Quantum Max Cut on a 3-regular graph with 8 vertices and 12 edges, with weights

On 8 qubits, hᵢⱼ = (1 − SWAPᵢⱼ)/2 projects on a singlet. Bound the top eigenvalue λ of Σ w hᵢⱼ over the 12 edges:
w = 2 on 1–3, 2–3, 4–5, 4–8
w = 1 on 1–2, 1–7, 2–6, 3–4, 5–6, 5–8, 6–7, 7–8

Bounds are rounded outwards (lower ones down, upper ones up). Percentages come from the printed bounds, and the share of λ that the matching achieves is rounded down.

Any state's score bounds λ from below. A maximum cut, {1,3,5,6,8} | {2,4,7}, misses 1–3, 5–6, 5–8, and scores 12/2 as a product state. Singlets on the matching 1–7, 2–3, 4–8, 5–6 leave 1/4 on the other edges, and score 6 + 10/4 = 8.5.

From above, a star of d edges has Σh ≤ (d+1)/2, so the positive parts of 2⟨h⟩ − 1 form a fractional matching. Its dual, yᵢ + yⱼ ≥ w with y = 3/2 on {3,4} and 1/2 on {1,2,5,6,7,8}, gives λ ≤ (16 + 6)/2 = 11.

Squares of Hermitian operators are nonnegative, and expand by h² = h and {hᵢⱼ, hᵢₖ} = (hᵢⱼ + hᵢₖ − hⱼₖ)/2. Images are under the 4 symmetries generated by (1 2)(5 8)(6 7) and (1 5)(2 8)(3 4)(6 7).
  (7 − 4(h₁₃ + h₂₃) − 2h₃₄)² = 49 − 28(h₁₃ + h₂₃) − 16h₃₄ − 8h₁₂ − 4(h₁₄ + h₂₄), weight 9, 2 images
  (5 − 3(h₁₇ + h₇₈) − h₆₇)² = 25 − 15(h₁₇ + h₇₈) − 6h₆₇ − 1.5(h₁₆ + h₆₈) − 4.5h₁₈, weight 8, 2 images
  (7 − 4(h₁₇ + h₇₈) − 2h₆₇)² = 49 − 28(h₁₇ + h₇₈) − 16h₆₇ − 4(h₁₆ + h₆₈) − 8h₁₈, weight 6, 2 images
  (3 − 2(h₁₂ + h₁₃ + h₂₃))² = 9 − 6(h₁₂ + h₁₃ + h₂₃), weight 54, 2 images
The weighted sum is ≥ 0, with constant 2×9×49 + 2×8×25 + 2×6×49 + 2×54×9 = 2842. Dropping non-edges, each coefficient of −h should reach 288w:
  1–2, 5–8: 9×8 + 54×6 = 396
  1–3, 2–3, 4–5, 4–8: 9×28 + 54×6 = 576
  1–7, 2–6, 5–6, 7–8: 8×15 + 6×28 = 288
  3–4: 2×9×16 = 288
  6–7: 2×8×6 + 2×6×16 = 288
So λ ≤ 2842/288 < 9.8681.

Diagonalization certifies 8.89015 ≤ λ ≤ 8.89016. Measured from the lower end, the stars are 24% off and these squares 11%. At level k of a hierarchy, a semidefinite program finds the best sum of squares of degree-k polynomials in Paulis or swaps:
  Pauli level 1 (10 moments): λ ≤ 11.9210, 34% off
  swap level 1 (73 moments): λ ≤ 9.1954, 3.4% off
  Pauli level 2 (73 moments): λ ≤ 8.9675, 0.87% off
  swap level 1 plus products of two edges (187 moments, 0.1 s): λ ≤ 8.89016, <0.001% off

Uncertified ⟨h⟩ at swap level 1 (in brackets, the top eigenstate), for one edge of each symmetry class: 0.15 (0.08) on 1–2, 0.67 (0.70) on 1–3, 0.64 (0.69) on 1–7, 0.45 (0.17) on 3–4, 0.51 (0.16) on 6–7. The relaxation puts 4.046 on the 10 pairs within {1,2,3,6,7}, where a total spin ≥ 1/2 allows (5 − 1)(5 + 3)/8 = 4. That constraint with its symmetry images gives 9.1782, closing 6% of the gap.

Total spin 4 scores 0. For each lower total spin S, the top eigenvalue, and its bound from swap level 1 with ⟨hS²⟩ = S(S+1)⟨h⟩ imposed:
  S = 3, irrep [7,1], dimension 8 − 1 = 7: x/2 ≈ 3.851, where x² − 9x + 10 = 0; bound 3.854
  S = 2, irrep [6,2], dimension 28 − 8 = 20: 6.728; bound 6.904
  S = 1, irrep [5,3], dimension 56 − 28 = 28: 8.508; bound 8.751
  S = 0, irrep [4,4], dimension 70 − 56 = 14: x/2 ≈ 8.890, where x⁴ − 45x³ + 704x² − 4412x + 8888 = 0; bound 9.118
Only S = 0 has a bound reaching λ.

By the printed squares alone, the matching achieves 8.5/9.8681 ≥ 86.1% of λ.